Bounds on ground-state correlations in the extended Hubbard model on the square lattice of coupled ladders at n = 1/3

Spin-½ electrons move on an infinite two-dimensional lattice with sites A and B in each cell. Each cell's bonds, with the far end's cell offset in brackets, are of three types:
  α (in ladders): A–B, with t = 1, V = 3
  β (in ladders): A–A(0,1), B–B(0,1), with t = 1, V = 3
  γ (between ladders): B–A(1,0), with t = 0.3, V = 0.9
Each site has four bonds.

  H = Σ_bonds [−t T_ij + V n_i n_j] + Σ_sites U d_i,

with T_ij = Σ_σ (c†_iσ c_jσ + h.c.), n_i = n_i↑ + n_i↓ and d_i = n_i↑ n_i↓. Here U = 6. There are n = 1/3 electrons per site, or 2/3 per cell, and e is the ground-state energy per site. What can be proved about ⟨d(A00)⟩ and ⟨T(B00,A10)⟩ and about other local means, in any ground state averaged over the translations and point symmetries of H? Sites are named by position, so B10 is site B of cell (1,0).

Bounds and proved ranges are rounded outwards (lower ends down, upper ends up). Percentages and ratios come from the printed numbers.

Averaging also over spin rotations changes none of the means bounded here. The state's expectation values (moments) have the given density, and obey four more kinds of constraint. Minimizing and maximizing a mean over all symmetric moments that do so is a semidefinite program, whose dual certifies the range.

Positivity: ⟨O†O⟩ ≥ 0 for every O on one bond, and for all linear combinations of the following. Operators are taken from windows: those of radius 0 to 3, counted in bonds, around the site A00 hold 1, 5, 13 and 25 sites. The largest supplies c_i; b_i. That of radius 1 supplies S_i; {n_i, n_i²}; c_i c_i; c†_i c_j; c_i c_j; ñ_i c_j; S_i c_j; c†_i c_j c_j; S_i S_j; S_i b_j. Here a pair i, j is a bond; ñ_i = n_i − 1; b_iσ = (2n_i,−σ − 1)c_iσ; S is the spin. Adjoints and all spin components are included. Positivity is also imposed for all O on the sites A00 B00 A01, A00 A01 A02, B00 B01 A10 and A00 B00 A10. These involve 826 moments and give e ≥ −0.699.

Energy: a ground state lies below every trial state. Uncorrelated sites, filled at random so as to minimize just the on-site terms, have energy 0.55. A Hartree–Fock state in a tripled cell (local spins up to 0.32, hardly any net spin, densities that differ by up to 0.55 on equivalent sites) gives e ≤ −0.433. Separate strips holding 3/4 of the bonds, in matrix-product states of bond dimension 120, give e ≤ −0.511. So the moments' energy is held below −0.511.

Stationarity: ⟨[H, O]⟩ = 0 for every number-conserving O. A search among O of low degree gave five independent equations with no new moments, raising the bound to −0.698.

Stability: the state is a ground state of H − μN for some chemical potential μ, so ⟨O†[H − μN, O]⟩ ≥ 0. This is imposed for linear combinations of one-site operators from the window of radius 1. Since μ is unknown, they have to conserve N. For Hermitian O it is the sum rule ⟨[O, [H, O]]⟩ ≥ 0, and with X_ij = Σ_σ (c†_iσ c_jσ + h.c.) n_i,−σ:
  O = d(A10) gives ⟨X(A10,B10)⟩ + 2⟨X(A10,A11)⟩ + 0.3⟨X(B00,A10)⟩ ≥ 0;
  O = n(A10) gives ⟨T(A10,B10)⟩ + 2⟨T(A10,A11)⟩ + 0.3⟨T(B00,A10)⟩ ≥ 0.

The table has the proved ranges as constraints are added, and then as some are weakened again.
constraints | ⟨d(A00)⟩ | ⟨T(B00,A10)⟩ | seconds
single bonds and energy | 0.0000 to 0.0592 | −0.667 to 0.667 | 0.1
positivity and energy | 0.0000 to 0.0390 | −0.473 to 0.649 | 4
+ stationarity | 0.0000 to 0.0312 | −0.459 to 0.638 | 5
+ stability | 0.0000 to 0.0312 | −0.459 to 0.638 | 4
all four, with the mean-field ceiling −0.433 | 0.0000 to 0.0407 | −0.549 to 0.664 | 4
no energy ceiling | 0.0000 to 0.1667 | −0.667 to 0.667 | 4
no energy ceiling and no stability | 0.0000 to 0.1667 | −0.667 to 0.667 | 4
For ⟨d(A00)⟩, stationarity narrows the range by 20%. With no ceiling it is 5.3 times as wide. For ⟨T(B00,A10)⟩, stationarity narrows the range by 2.2%. With no ceiling it is 1.2 times as wide.

With all constraints, and P_ij = c†_i↑ c†_i↓ c_j↓ c_j↑ + h.c., the proved ranges are these, beside uncertified values.
mean | bonds apart | proved range | best trial state | mean field
⟨d(A00)⟩ | 0 | 0.0000 to 0.0312 | 0.0056 | 0.0062
⟨T(B00,A10)⟩ | 1 | −0.459 to 0.638 | 0.000 | 0.075
⟨T(A00,B00)⟩ | 1 | −0.023 to 0.667 | 0.563 | 0.416
⟨T(A00,A01)⟩ | 1 | 0.171 to 0.624 | 0.489 | 0.452
⟨T(B00,A01)⟩ | 2 | −0.095 to 0.580 | 0.430 | 0.292
⟨T(B00,A11)⟩ | 2 | −0.398 to 0.524 | 0.000 | 0.054
⟨S(A00)·S(B00)⟩ | 1 | −0.090 to 0.029 | −0.028 | −0.016
⟨S(B00)·S(A10)⟩ | 1 | −0.177 to 0.060 | 0.000 | −0.003
⟨S(A00)·S(A01)⟩ | 1 | −0.059 to 0.019 | −0.016 | −0.009
⟨S(B00)·S(A01)⟩ | 2 | −0.177 to 0.071 | −0.058 | −0.031
⟨S(B00)·S(B10)⟩ | 2 | −0.250 to 0.084 | 0.000 | 0.031
⟨n(A00) n(B00)⟩ | 1 | 0.000 to 0.127 | 0.038 | 0.043
⟨n(B00) n(A10)⟩ | 1 | 0.000 to 0.239 | 0.111 | 0.074
⟨n(A00) n(A01)⟩ | 1 | 0.000 to 0.087 | 0.039 | 0.034
⟨n(B00) n(A01)⟩ | 2 | 0.000 to 0.287 | 0.115 | 0.114
⟨P(A00,A01)⟩ | 1 | −0.046 to 0.050 | 0.007 | 0.007

The sign of the spin correlation is left open for ⟨S(A00)·S(B00)⟩, ⟨S(B00)·S(A10)⟩, ⟨S(A00)·S(A01)⟩, ⟨S(B00)·S(A01)⟩ and ⟨S(B00)·S(B10)⟩. The ranges exclude none of the mean-field values. The energy itself is known to 18% of the 1.061 gained over the uncorrelated sites: −0.698 ≤ e ≤ −0.511.